Inner projections for two electrons on a 4-sphere, with truncated Coulomb repulsion

Two electrons on the surface of a 4-sphere in ℝ⁵ have H = −½(∇₁² + ∇₂²) + V, with V = 1/(0.5 + r) along the chord r, for unit radius. E is the lowest level of symmetry ³P°, whose states are functions of r times z₁ − z₂.

Bounds are rounded outwards (lower ones down, upper ones up). Gaps come from the printed numbers.

Write the state as f(r) times the free state with orbital momenta 0 and 1. On f, H = 2 + K + V, and means ⟨…⟩ have the weight r⁵(4 − r²) on [0, 2]. Here Krᵏ = ¼k(k + 8) rᵏ − k(k + 4) rᵏ⁻², so Kr² = −12 + 5r² and Kr³ = −21r + (33/4)r³. Its levels are 0, 5, 12, … ⟨Krᵏ⟩ = 0 and ⟨r⟩ = 32/21 give ⟨r²⟩ = 12/5, ⟨r³⟩ = 128/33, ⟨r⁴⟩ = 32/5, ⟨r⁵⟩ = 1536/143, ⟨r⁶⟩ = 128/7 and ⟨r⁷⟩ = 2048/65.

Schwarz's inequality gives V ≥ |g⟩⟨g|/⟨g²/V⟩ for any g. Choosing g = (K − ε)f makes this weaker repulsion solvable: it lifts as many of K's levels above ε as the quadratic form G = ⟨fg⟩ + ⟨g²/V⟩ has negative directions. Try f = 1, with Kf = 0 and 1/V = 0.5 + r:
⟨(0.5 + r)f²⟩ = ⟨1/2 + r⟩ = 1/2 + 32/21 = 85/42.
So G = (85/42)ε² − ε, negative from 0 to 0.494. Hence E − 2 ≥ 0.494.

At ε = 0.503, one level must be lifted:
f = 1 + 0.045r² − 0.011r³
g = −1.043 + 0.231r + 0.202365r² − 0.085217r³
⟨fg⟩ ≈ ⟨−1.043 + 0.231r + 0.15543r² − 0.063349r³ + 0.00656543r⁴ − 0.00606078r⁵ + 0.000937387r⁶⟩ ≈ −0.56963
⟨g²/V⟩ ≈ ⟨0.543925 + 0.846916r − 0.666252r² − 0.233145r³ + 0.272046r⁴ − 0.0156636r⁵ − 0.0308589r⁶ + 0.00726194r⁷⟩ ≈ 0.56852.
G ≈ −0.00111 < 0, so E − 2 ≥ 0.503. Bazley's projection on 1, 2, 4, 8 and 16 of K's eigenfunctions gives 0.4941, 0.50308, 0.504022, 0.50406788 and 0.504068870.

Building f from the first n of 1, r², r³, …, with Rayleigh–Ritz in the same, encloses E − 2. Gaps are relative to V's shift of this level, about 0.504.
n | lower | upper | gap | time
2 | 0.5030 | 0.5042 | 0.24% | 8 ms
3 | 0.503980 | 0.504072 | 0.018% | 10 ms
4 | 0.5040605 | 0.5040691 | 0.0017% | 10 ms
6 | 0.504068790 | 0.504068881 | 1.8×10⁻⁵% | 20 ms
So, with Bazley's lower bound, 2.504068870 ≤ E ≤ 2.504068881.